Weighted clusters for the mixed-field Ising antiferromagnet on the kagome lattice with bonds across the hexagons, J = (1, 1), g = 6, h = 1.2

Spins 1/2 with Pauli matrices X, Y, Z sit on the infinite kagome lattice with bonds across the hexagons. Its 2D cell has three sites (A1 to A3), and A2(0,1) is A2 shifted by (0,1) cells. Each cell's nine bonds form two symmetry classes:
class 1, J₁ = 1: A1–A2, A1–A2(0,1), A1–A3, A1–A3(−1,1), A2–A3, A2–A3(−1,0) (making a connected net)
class 2, J₂ = 1: A1–A1(1,0), A2–A2(1,−1), A3–A3(0,1) (diameters of the hexagons, making chains)
H = Σ J ZᵢZⱼ − h Σ Xᵢ − g Σ Zᵢ counts each bond once, with g = 6 and h = 1.2. Bound the ground-state energy per site, e.

Bounds are rounded outwards (lower ones down, upper ones up). Unless stated otherwise, gaps and percentages come from the printed numbers.

Let z₁, z₂ be the means of ⟨ZZ⟩ over each class, x that of ⟨X⟩ over the sites and m that of ⟨Z⟩ over the sites. Then e = 2z₁ + z₂ − 1.2 x − 6m. A site's X term anticommutes with its half of its bonds plus its Z term, of norm 9. Their squares add, so e ≥ −√(1.2² + 9²) ≥ −9.0797.

Any state bounds e from above. These repeat a unit along the given cell vectors, perhaps with commuting or disjoint gates on top, so that interval arithmetic can evaluate them on the infinite lattice.
optimized unit | repeated by | e ≤
three unentangled spins | (1,0) (0,1) | −3.6071
three spins with 9 commuting gates exp(−iθSᶻSᶻ), one a bond, in local axes | (1,0) (0,1) | −3.6604
one 15-site cluster | (2,−3) (1,1) | −3.6487
one 15-site cluster joined by three 4-site and one 3-site gate | (2,−3) (1,1) | −3.6662

For Anderson's cluster bound, spread one cell's total couplings, 6 for z₁, 3 for z₂, −3.6 for x and −18 for m, over the matching terms in a cluster, to make an operator W. Averaged over its symmetry copies, ⟨W⟩ = 3e in the ground state, so e ≥ λ/3 for its lowest eigenvalue λ. The weights can be tuned, and other terms added with weights that cancel over equivalent places, since neither changes that average. These are six of 45 clusters tried with tuned weights, each the best trade-off of bound and simplicity in its size range, except II, picked as a weaker contrast:
I, a class-1 bond with one of its nine neighbours and two further sites: A1, A2, A3, A3(0,1), A3(0,−1)
II, a square with two of its twelve neighbours: A1, A3, A3(0,1), A1(1,0), A2(1,0), A2(0,1)
III, A1 with its six neighbours: A1, A1(1,0), A1(−1,0), A2, A3, A2(0,1), A3(−1,1)
IV, A1 with its six neighbours and two further sites: A1, A1(1,0), A1(−1,0), A1(2,0), A1(−2,0), A2, A3, A2(0,1), A3(−1,1)
V, A1 with its six neighbours and four further sites: A1, A1(1,0), A1(−1,0), A2, A3, A2(0,1), A3(−1,1), A2(1,0), A3(−1,0), A3(0,1), A2(−1,1)
VI, A1 with its six neighbours and six further sites: A1, A1(1,0), A1(−1,0), A1(2,0), A1(−2,0), A2, A3, A2(0,1), A3(−1,1), A2(1,0), A3(−1,0), A3(0,1), A2(−1,1)

The table has certified lower bounds on e, with the number of free weights in brackets. The gap is from a row's best bound to the best trial state's energy, relative to that energy's magnitude, 3.6662.
cluster | sites | bonds by class | equal weights | tuned weights | added pair terms | added three-site terms | gap | seconds
I | 5 | 3+2 | −5.3746 | −3.7307 (5) | −3.7231 (11) | −3.7231 (15) | 1.6% | 0.2
II | 6 | 6+3 | −3.7533 | none free | none free | none free | 2.4% | <0.1
III | 7 | 6+2 | −6.0520 | −3.7053 (5) | −3.6942 (15) | −3.6937 (23) | 0.75% | 0.6
IV | 9 | 6+4 | −5.4617 | −3.7029 (8) | −3.6912 (28) | −3.6908 (64) | 0.67% | 9
V | 11 | 14+6 | −4.0410 | −3.6967 (10) | −3.6847 (51) | not run | 0.50% | 9
VI | 13 | 14+8 | −4.0730 | −3.6953 (13) | −3.6824 (74) | not run | 0.44% | 60
On VI, tuned weights close 93% of the gap from −4.0730 and added pair terms 3.2%. The 5 sites of I beat the 6 of II by 0.0302.

Number the sites of III from 1 to 7. Each row's terms share its weight evenly.
for | terms | equal weight | mean in a ground state of that W | tuned weight
z₁ | 1–4, 1–5, 1–6, 1–7 | 4 | −0.974 | 5.3
z₁ | 4–5, 6–7 | 2 | 0.961 | 0.7
z₂ | 1–2, 1–3 | 3 | −0.985 | 3
x | 1 | −18/35 | 0.119 | −2.6
x | 2, 3 | −36/35 | 0.126 | −0.3
x | 4, 5, 6, 7 | −72/35 | 0.196 | −0.7
m | 1 | −18/7 | −0.993 | −9.2
m | 2, 3 | −36/7 | 0.992 | −2.8
m | 4, 5, 6, 7 | −72/7 | 0.981 | −6
Equal weights let m be −0.993 on site 1 but 0.992 on the equivalent site 2. Tuning gives these two terms the weights −9.2 and −1.4, and both means become 0.650 in a mixture of the tuned W's lowest states. With these rounded weights, interval Cholesky factorization proves W ≥ −11.1176, so e ≥ −3.7059. The table's −3.7053 comes from a separate certificate, with the weights tuned to seven decimals.

That optimum still tells apart operators that the lattice makes equivalent. Added terms equalize the sets (a) and (b) in turn, each the best of up to four tried, using three of the ten further free weights.
set | added terms | mean just before its turn | weight
(a) | Y₁Y₄, Y₁Y₅, Y₁Y₆, Y₁Y₇ | 0.111 | −0.405
(a) | Y₄Y₅, Y₆Y₇ | 0.212 | 0.405
(b) | X₂Z₅, X₂Z₆, X₃Z₄, X₃Z₇ | 0.377 | −0.209
(b) | Z₃X₄, Z₂X₅, Z₂X₆, Z₃X₇ | 0.422 | 0.204
(b) | X₄Z₇, X₅Z₆, Z₅X₆, Z₄X₇ | 0.423 | 0.005
The nine earlier weights are now 4.373, 1.627, 3, −2.58, −0.108, −0.912, −8.513, −2.898, −6.589. With this rounding, W ≥ −11.0851, so e ≥ −3.6951, a gain of 0.0108. With unrounded weights, the two steps bring 77% and 23% of the gain. The table's −3.6942 comes from a separate certificate, with all 15 free weights tuned to seven decimals.

The best lower bound is the table's entry for VI with added pair terms, whose certificate isn't printed. So −3.6824 ≤ e ≤ −3.6662, which is 0.0591 to 0.0753 below the unentangled state's −3.6071. Diagonalizing 15 sites with periods (2,−3) (1,1) gives an uncertified −3.6745.
uncertified mean | optimum of cluster VI | best trial state | difference × coefficient in e
z₁ | 0.4093 | 0.4561 | 0.0936
z₂ | 0.4026 | 0.4617 | 0.0591
x | 0.6593 | 0.6588 | 0.0006
m | 0.6854 | 0.7083 | −0.1374
The last column adds up to 0.0159, which differs from cluster VI's gap of 0.0162 owing to rounding.

Retuning cluster V, without added terms, at other values of h gives these bounds, beside its uncertified means:
h | e ≥ | z₁ | z₂ | x | m
0.45 | −3.2347 | 0.41 | 0.41 | 0.56 | 0.70
0.7 | −3.3805 | 0.40 | 0.39 | 0.60 | 0.69
0.95 | −3.5349 | 0.38 | 0.37 | 0.63 | 0.68
1.45 | −3.8651 | 0.34 | 0.33 | 0.69 | 0.65
1.7 | −4.0391 | 0.33 | 0.32 | 0.71 | 0.64
2.2 | −4.4016 | 0.30 | 0.28 | 0.74 | 0.61
Used as a trial state at another h, the original ground state has energy e + (−x)(h − 1.2), which can't be below that row's bound. Since e ≤ −3.6662, h = 2.2 gives x ≤ (−4.4016 + 3.6662)/(−1) ≤ 0.736 and h = 0.45 gives x ≥ (−3.2347 + 3.6662)/0.75 ≥ 0.575.